Weighted Anderson clusters for the spin-1 Heisenberg ladder with unequal legs

Each cell n ∈ ℤ has spins aₙ and bₙ of length 1 (ħ = 1), and

H = Σₙ [aₙ·aₙ₊₁ + 0.5 bₙ·bₙ₊₁ + 0.25 aₙ·bₙ].

Bound the ground-state energy per cell, e, by sharing each coupling among its copies in a finite cluster, equally and then optimally.

Gaps and percentage ranges come from the printed, rounded bounds, and the ranges are rounded outwards (lower ends down, upper ends up).

If the translates of K add up to H, then e is at least K's lowest level. All bounds are verified and rounded outwards. On the consecutive sites a₁, b₁, a₂, b₂ (written a₁…b₂), equal shares give

K = a₁·a₂ + (1/2) b₁·b₂ + (1/8) (a₁·b₁ + a₂·b₂).

For total spin 0, with a₁ + b₁ of length 0, 1 or 2, the matrix is [[−1/2, −√3, 0], [−√3, −1, −√15/4], [0, −√15/4, −2]]. The sectors of K begin at −3.0584 for total spin 0 (3 multiplets), −2.568 for 1 (6), −1.623 for 2 (6), −0.390 for 3 (3) and 1.75 for 4 (1). The lowest is a root of 32λ³ + 112λ² − 14λ − 175. So e ≥ −3.059.

On a₁…b₃, equal shares give

K = (1/2) (a₁·a₂ + a₂·a₃) + (1/4) (b₁·b₂ + b₂·b₃) + (1/12) (a₁·b₁ + a₂·b₂ + a₃·b₃).

The lowest sectors of K begin at −2.501 for total spin 0 (15 multiplets), −2.403 for 1 (36), −2.199 for 2 (40) and −1.704 for 3 (29). So e ≥ −2.501.

The lowest multiplet has ⟨a₁·b₁⟩ = −1.27, ⟨a₂·b₂⟩ = −0.72 and ⟨a₃·b₃⟩ = −1.27. To first order, moving part of a positive coupling to a copy with a higher mean raises the level. Optimizing and rounding gives

K = 0.5 a₁·a₂ + 0.5 a₂·a₃ + 0.25 b₁·b₂ + 0.25 b₂·b₃ − 0.08 a₁·b₁ + 0.41 a₂·b₂ − 0.08 a₃·b₃.

The lowest sectors of K begin at −2.396 for total spin 0, −2.397 for 1, −2.389 for 2 and −2.157 for 3. So e ≥ −2.397.

Matrix-product states of bond dimension χ give e ≤ −2.055 (χ = 2), −2.201 (χ = 4), −2.225 (χ = 8), −2.242 (χ = 16), −2.247 (χ = 32) and −2.248 (χ = 48). For 7 of the 12 clusters tried, picked by their results, the table has the lower bound with equal shares, that level's total spin, and the bound with optimized shares. A gap is the distance to −2.248 as a fraction of |e| ≈ 2.248.

cluster | spins | states | equal shares | total spin | gap | optimized | gap | time
a₁…b₂ | 4 | 81 | −3.059 | 0 | 36% | −3.059 | 36% | 0.01 s
a₁…a₃ | 5 | 243 | −2.592 | 1 | 15% | −2.584 | 15% | 0.05 s
a₁…b₃ | 6 | 729 | −2.501 | 0 | 11% | −2.397 | 6.6% | 0.05 s
a₁…a₄ | 7 | 2187 | −2.430 | 1 | 8.1% | −2.377 | 5.7% | 0.2 s
a₁…b₄ | 8 | 6561 | −2.452 | 0 | 9.1% | −2.369 | 5.4% | 0.7 s
a₁…a₅ | 9 | 19683 | −2.378 | 1 | 5.8% | −2.323 | 3.3% | 2 s
b₁…b₅ | 9 | 19683 | −2.403 | 1 | 6.9% | −2.347 | 4.4% | 2 s

So −2.323 ≤ e ≤ −2.248. The lower bound comes from the row a₁…a₅, by a separate certificate that is not printed. Optimized, a₁…a₄ already beats the −2.378 of nine spins with equal shares. The cluster b₁…b₅, which cuts a₁·a₂, b₀·b₁, a₁·b₁ on the left and a₅·a₆, b₅·b₆ on the right, leaves an optimized gap of 0.099, which is 1.3 times the 0.075 of a₁…a₅, which cuts a₀·a₁, b₀·b₁ on the left and a₅·a₆, b₄·b₅, a₅·b₅ on the right. On a₁…a₄ optimizing gains 0.053. With the rest kept equal, reweighting aₙ·aₙ₊₁ alone recovers 49% of the unrounded gain; bₙ·bₙ₊₁ alone, under 0.1%; aₙ·bₙ alone, 26% (separate gains need not add up).

On a₁…a₅, the rounded shares below, listed from left to right, prove e ≥ −2.324. This cluster's −2.323 in the table above uses the shares before rounding. At the optimum, some state of the lowest level gives all copies of a term one mean. The means are uncertified.

term | copies' means at equal shares | new shares | common mean at the optimum | trial state
aₙ·aₙ₊₁ | −1.53, −1.32, −1.28, −1.58 | 0.17, 0.37, 0.32, 0.14 | −1.394 | −1.351
bₙ·bₙ₊₁ | −1.57, −1.23, −1.56 | 0.1, 0.24, 0.16 | −1.419 | −1.344
aₙ·bₙ | −1.12, −0.79, −0.85, −0.80 | −0.02, 0.1, 0.13, 0.04 | −0.878 | −0.904

The classical energy is −1.75, so fluctuations deepen it by 28.4 to 32.8%. Linear spin-wave theory gives −2.2108, above [−2.323, −2.248].

With coupling J on aₙ·bₙ, the cluster a₁…b₃ has these rounded best shares. The upper bounds use χ ≤ 16.

J | equal-share bound | shares of aₙ·aₙ₊₁ | bₙ·bₙ₊₁ | aₙ·bₙ | e ≥ | e ≤
0.125 | −2.371 | 0.5, 0.5 | 0.25, 0.25 | −0.05, 0.225, −0.05 | −2.291 | −2.140
0.375 | −2.642 | 0.5, 0.5 | 0.25, 0.25 | −0.1, 0.575, −0.1 | −2.539 | −2.366
0.5 | −2.790 | 0.5, 0.5 | 0.25, 0.25 | 0, 0.5, 0 | −2.687 | −2.504
0.75 | −3.111 | 0.5, 0.5 | 0.25, 0.25 | 0, 0.75, 0 | −3 | −2.814